The first gap of a non-separable two-dimensional optical lattice, without searching the zone

An atom in the infinite continuum has H = −(∂x² + ∂y²) + V, of period 2π in each coordinate, with

V = −C₁ − C₂ + 0.2 C₃ + 0.6 C₄
C₁ = cos x
C₂ = cos y
C₃ = cos 2x
C₄ = cos x cos y

All quantities are dimensionless, and Eₙ(k) is the nth Bloch level. Bound Δ = min E₂(k) − max E₁(k).

Bounds are rounded outwards (lower ones down, upper ones up). Percentages and bounds on Δ come from the printed numbers.

First compare with separable potentials. For factors in [−1, 1], a product falls short of 1 by at most the sum of their shortfalls, and is at most the mean of their squares. Both bounds are exact at the origin:

−1 + cos x + cos y ≤ C₄ ≤ 1/2 + (1/4) cos 2x + (1/4) cos 2y
V ≥ V₋ = −0.6 − 0.4 cos x + 0.2 cos 2x − 0.4 cos y
V ≤ V₊ = 0.3 − cos x + 0.35 cos 2x − cos y + 0.15 cos 2y

Their bands are sums of one-dimensional bands, whose edges are periodic or antiperiodic levels. Leaving out the constants:

axis | V₋: band 1 starts above | V₋: band 2 starts above | V₊: band 1 ends below
x | −0.071 | 0.400 | −0.293
y | −0.076 | 0.427 | −0.320

So E₁ ≤ 0.3 − 0.293 − 0.32 = −0.313 and, exciting along x, E₂ ≥ −0.6 + 0.4 − 0.076 = −0.276. That proves Δ ≥ 0.037.

Next put walls at x, y = ±π. Every Bloch state is allowed by free (Neumann) walls, and every state within hard (Dirichlet) walls obeys any Bloch condition. So at all k, E₂ is at least the second free level N₂, and E₁ at most the first hard level D₁. The box's states separate by parity. Term by term V ≥ −(1×1 + 1×1 + 0.2×1 + 0.6×1) = −2.8, and subdividing the cell proves V ≥ v = −1.31.

The factor cosⁿ(x/2) vanishes on the walls, and has ⟨−∂x²⟩ = n²/(8n − 4) and ⟨cos hx⟩ = n!²/[(n − h)!(n + h)!]. The product with n = 1 and 2 has kinetic energy 1/4 + 1/3, and ⟨C₁⟩ = 1/2, ⟨C₂⟩ = 2/3, ⟨C₃⟩ = 0 and ⟨C₄⟩ = 1/3. So D₁ ≤ −0.383, which with the bound from V₋ gives Δ ≥ 0.107.

N₂ is the least of the second all-even free level and the other parities' lowest ones. To see how one is bounded, take the lowest that is odd only in x.

function | kinetic energy t | mean square
f₁ = sin(x/2) | 0.25 | 1/2
f₂ = sin(x/2) cos y | 1.25 | 1/4
f₃ = sin(3x/2) | 2.25 | 1/2
f₄ = sin(3x/2) cos y | 3.25 | 1/4
f₅ = sin(x/2) cos 2y | 4.25 | 1/4
f₆ = sin(5x/2) | 6.25 | 1/2
f₇ = sin(3x/2) cos 2y | 6.25 | 1/4
f₈ = sin(5x/2) cos y | 7.25 | 1/4

C₁f₁ = −(1/2) f₁ + (1/2) f₃
C₂f₁ = f₂
C₃f₁ = −(1/2) f₃ + (1/2) f₆
C₄f₁ = −(1/2) f₂ + (1/2) f₄
Vf₁ = 0.5 f₁ − 1.3 f₂ − 0.6 f₃ + 0.3 f₄ + 0.1 f₆
C₁f₂ = −(1/2) f₂ + (1/2) f₄
C₂f₂ = (1/2) f₁ + (1/2) f₅
C₃f₂ = −(1/2) f₄ + (1/2) f₈
C₄f₂ = −(1/4) f₁ + (1/4) f₃ − (1/4) f₅ + (1/4) f₇
Vf₂ = −0.65 f₁ + 0.5 f₂ + 0.15 f₃ − 0.6 f₄ − 0.65 f₅ + 0.15 f₇ + 0.1 f₈

Orthogonal to f₁ and f₂, H ≥ t + v ≥ 2.25 − 1.31 = 0.94. So E = −0.03 is a lower bound if the Schur complement of H − E on f₁ and f₂ is nonnegative. Each other function lowers that by at most the product of its couplings over t + v − E, which leaves 1/2 × [[a, b], [b, c]], with
a = 0.78 − 0.36/0.97 − 0.045/1.97 − 0.01/4.97 ≥ 0.384
c = 0.89 − 0.0225/0.97 − 0.18/1.97 − 0.21125/2.97 − 0.01125/4.97 − 0.005/5.97 ≥ 0.701
|b| = |−0.65 + 0.09/0.97 + 0.09/1.97| ≤ 0.512
As a > 0 and ac ≥ b², this level is at least −0.03. That is above the −0.276 from V₋.

In large bases of sines and cosines, Ritz's method and a Schur complement, with V ≥ −1.31 on the omitted functions, give:

walls | first function | its energy | lowest level | second level
free | 1 | 0 | [−0.559, −0.558] | [0.672, 0.673]
free | sin(y/2) | 0.75 | [0.156, 0.157] | –
free | sin(x/2) | 0.75 | [0.08185, 0.08186] | –
free | sin(x/2) sin(y/2) | 1.65 | [1.132, 1.133] | –
hard | cos(x/2) cos(y/2) | −0.35 | [−0.42391, −0.42390] | –

So N₂ ≥ 0.08185, from the sin(x/2) level, D₁ ≤ −0.42390, and Δ ≥ 0.50575. Conversely, E₂ ≤ 0.08186 at k = (1/2, 0) and E₁ ≥ −0.42391 at (1/2, 1/2), so Δ ≤ 0.50577. Reflected in the walls, a box's states are Bloch states, and here the walls lose nothing within the precision. Smaller bases, with at least one function for each level, fall short of that upper bound on Δ as follows.

kinetic energy up to | free functions | N₂ ≥ | D₁ ≤ | Δ ≥ | relative shortfall | time
1 | 6 | −0.74 | −0.34 | −0.40 | 179% | 8 ms
2.5 | 13 | 0.046 | −0.422 | 0.468 | 7.5% | 17 ms
5 | 22 | 0.0817 | −0.4226 | 0.5043 | 0.29% | 10 ms
10 | 39 | 0.08184 | −0.42388 | 0.50572 | 0.0099% | 10 ms

Moving one pair of walls to 0 and 2π gives N₂ ≥ −0.49 and D₁ ≤ 0.107 for x; N₂ ≥ −0.501 and D₁ ≤ 0.185 for y. Each of these fails to separate the bands.